Beyond T2 with three-electron density matrices: 1H-1,2,4-triazole (C₂H₃N₃), (8e, 7o)

The model geometry is planar Cs, with these bond lengths in Å: C1–N1 1.35; C1–N3 1.31; C2–N1 1.31; C2–N2 1.35; N2–N3 1.34; C1–H1 1.07; C2–H2 1.07; N2–H3 1.01. Angles: N3–C1–N1 114°, C2–N1–C1 104°, H1–C1–N1 123°, H2–C2–N1 126°, H3–N2–N3 121°. H is the Coulomb Hamiltonian of 8 electrons in the 7 natural orbitals of a ¹A′ CASSCF/cc-pVDZ solution, with 14 inner orbitals (14 a′) kept full. This finite model is defined by its integrals in double precision, and its lower bounds say nothing about the continuum.

Orbitals (Cs labels; main atomic weights):
1 (a″): π(C2–N2, N2–N3); N2 2p 62%, C2 2p 19%
2 (a′): σ(N2–N3); N3 2p 45%, N2 2p 42%
3 (a″): π(C1–N1); N1 2p 47%, C1 2p 33%
4 (a″): π(C2–N1, C1–N3); N3 2p 45%, C2 2p 28%
5 (a″): π*(C–N, N–N); N3 2p 33%, C2 2p 25%, N2 2p 21%
6 (a″): π*(C1–N1, C2–N1); N1 2p 39%, C1 2p 29%, C2 2p 24%
7 (a′): σ*(N2–N3); N3 2p 41%, N2 2p 31%

The determinant Φ with occupations |2222000⟩ lies at −240.8240 hartree. E is H's lowest singlet eigenvalue, in millihartree (mEh) from there, and −E will be called the correlation energy. How much of the gap that the two-electron conditions leave do the four three-electron conditions close, and which of them matter?

Energy bounds are rounded outwards (lower ones down, upper ones up). The gaps and percentages that follow come from the printed numbers, except the last sentence's shares, which are rounded to add up to 100%.

⟨H⟩ is linear in the one- and two-electron density matrices (the moments), so its minimum under conditions that every state obeys is a lower bound, here certified in interval arithmetic. The minimizing moments are called the optimum. With annihilators a, occupations n = a†a and their total N, ⟨B†B⟩ ≥ 0 for any linear combination B of monomials aa (D), a†a† (Q) or a†a (G). For aaa (T1) or a†aa (T2), the three-electron terms cancel in ⟨B†B + BB†⟩ ≥ 0. The moments are spin-invariant, and obey the sum rules ⟨X(N − 8)⟩ = ⟨XS_z⟩ = 0 for X = 1 or a†a.

Full CI (260 ¹A′ functions) gives a state Ψ with the leading weights |2222000⟩ 0.920, |2220200⟩ 0.017, |2211110⟩ 0.014, |2202020⟩ 0.012, |2022002⟩ 0.0068, |1122101⟩ 0.0054. Ψ proves E ≤ −93.6878 and is numerically exact, so a lower bound's gap to that is its own slack. With two-electron moments alone:
conditions | E ≥ | gap | gap over −E | seconds
DQG | −104.44 | 10.7522 | 11% | 0.2
DQG+T1 | −96.80 | 3.1122 | 3.3% | 0.5
DQG+T1+T2 | −94.162 | 0.4742 | 0.51% | 2.7

T1 and T2 each ask only that a sum of two squares be positive. With three-electron moments as further unknowns, each square can be held positive alone: ⟨B†B⟩ ≥ 0 for B of type aaa (D3) and a†a†a† (Q3), which add up to T1, and a†aa (E3) and a†a†a (F3), which add up to T2. The sum rules, now also with X = a†a†aa, tie the 56 electron triples to the 28 pairs. The unknowns grow from 365 to 3,903, and the new conditions are matrices of these sizes, by spatial symmetry.
operators | a′ | a″
D3, Q3, spin 1/2 | 52 | 60
D3, Q3, spin 3/2 | 20 | 15
E3, F3, spin 1/2 | 158 | 185
E3, F3, spin 3/2 | 72 | 75

Each line below adds some of them to DQG+T1+T2. An eigenvalue is the least value of a condition's mean square over B with coefficients of norm 1, and the last column has those below −10⁻⁵ of the conditions left out, at the optimum found. That optimum is uncertified. Its three-electron moments do not enter ⟨H⟩ and need not be unique, so one violated inequality can sometimes be mended at no cost, even where the whole condition cannot.
added | E ≥ | gap over −E | share of the DQG+T1+T2 gap closed | seconds | eigenvalues
D3 and Q3 | −94.162 | 0.51% | 0% | 51 | E3 −0.0023, F3 −0.0030
E3 | −93.899 | 0.23% | 55% | 57 | Q3 −0.0012, F3 −0.0019
F3 | −93.7437 | 0.060% | 88% | 51 | D3 −0.00020, Q3 −0.00001, E3 −0.00035
E3 and F3 | −93.7070 | 0.020% | 96% | 57 | Q3 −0.00001
all four | −93.7050 | 0.018% | 96% | 73 | –

With D3 and Q3, the optimum violates F3, for example on orbitals 2 [σ(N2–N3)], 4 [π(C2–N1, C1–N3)], 5 [π*(C–N, N–N)] and 6 [π*(C1–N1, C2–N1)]. Take B₁ = a†₂↓a†₄↑a₅↓ and B₂ = a†₂↓a†₅↑a₆↓.
rounded mean of | Ψ | optimum
B₁†B₁ = (1−n₂↓)(1−n₄↑)n₅↓ = n₅↓ − n₂↓n₅↓ − n₄↑n₅↓ + n₂↓n₄↑n₅↓ | 0.00041 | 0.00025
B₂†B₂ = (1−n₂↓)(1−n₅↑)n₆↓ | 0.00026 | 0.00012
B₁†B₂ = −(1−n₂↓)a†₅↑a†₅↓a₆↓a₄↑ | −0.00003 | 0.00035
In the last column the cross term's size exceeds the Cauchy–Schwarz limit √(0.00025×0.00012) = 0.00017. For B = B₁ − B₂, ⟨B†B⟩ = 0.00025 + 0.00012 − 2×0.00035 = −0.00033, against 0.00073 in Ψ. T2 lets this pass, because the optimum's ⟨BB†⟩ is about 0.97, which makes up for it. Imposing this 2×2 block alone gains next to nothing.

With E3, the optimum violates F3, for example on orbitals 1 [π(C2–N2, N2–N3)], 2 [σ(N2–N3)], 3 [π(C1–N1)] and 4 [π(C2–N1, C1–N3)]. Take B₁ = a†₂↑a†₃↑a₄↓ and B₂ = a†₁↑a†₄↑a₂↓.
rounded mean of | Ψ | optimum
B₁†B₁ = (1−n₂↑)(1−n₃↑)n₄↓ = n₄↓ − n₂↑n₄↓ − n₃↑n₄↓ + n₂↑n₃↑n₄↓ | 0.00047 | 0.00040
B₂†B₂ = (1−n₁↑)n₂↓(1−n₄↑) | 0.00039 | 0.00037
B₁†B₂ = a†₄↓a₃↑a₂↑a†₁↑a†₄↑a₂↓ = −a†₁↑a†₄↑a†₄↓a₃↑a₂↓a₂↑ | 0.00001 | 0.00078
In the last column the cross term's size exceeds the Cauchy–Schwarz limit √(0.00040×0.00037) = 0.00038. For B = B₁ − B₂, ⟨B†B⟩ = 0.00040 + 0.00037 − 2×0.00078 = −0.00079, against 0.00084 in Ψ. T2 lets this pass, because the optimum's ⟨BB†⟩ is about 0.037, which makes up for it. Imposing this 2×2 block alone gains next to nothing.

The optima can be compared with Ψ. In this selection, n with no arrow counts both spins, and S is an orbital's spin.
rounded mean of | Ψ | all four | DQG+T1+T2 | DQG
n₁ | 1.979 | 1.979 | 1.979 | 1.973
n₂ | 1.975 | 1.975 | 1.974 | 1.970
n₃ | 1.952 | 1.952 | 1.951 | 1.943
n₄ | 1.931 | 1.931 | 1.930 | 1.923
n₅ | 0.080 | 0.080 | 0.081 | 0.091
n₆ | 0.058 | 0.058 | 0.059 | 0.069
n₇ | 0.026 | 0.026 | 0.027 | 0.031
a†₅↑a†₅↓a₄↓a₄↑ | −0.128 | −0.128 | −0.128 | −0.129
a†₆↑a†₆↓a₃↓a₃↑ | −0.109 | −0.109 | −0.109 | −0.122
a†₇↑a†₇↓a₂↓a₂↑ | −0.085 | −0.085 | −0.086 | −0.088
S₃·S₅ | −0.010 | −0.010 | −0.010 | −0.014
S₄·S₆ | −0.008 | −0.008 | −0.008 | −0.008

So −93.7050 ≤ E ≤ −93.6878. The three-electron conditions divide the gap by about 0.4742/0.0172 = 28, for 27 times the run time. What is left is the sum of the certificate's squares in Ψ. In the one found, before rounding, F3 holds 64%, E3 holds 31% and Q3 holds 5%.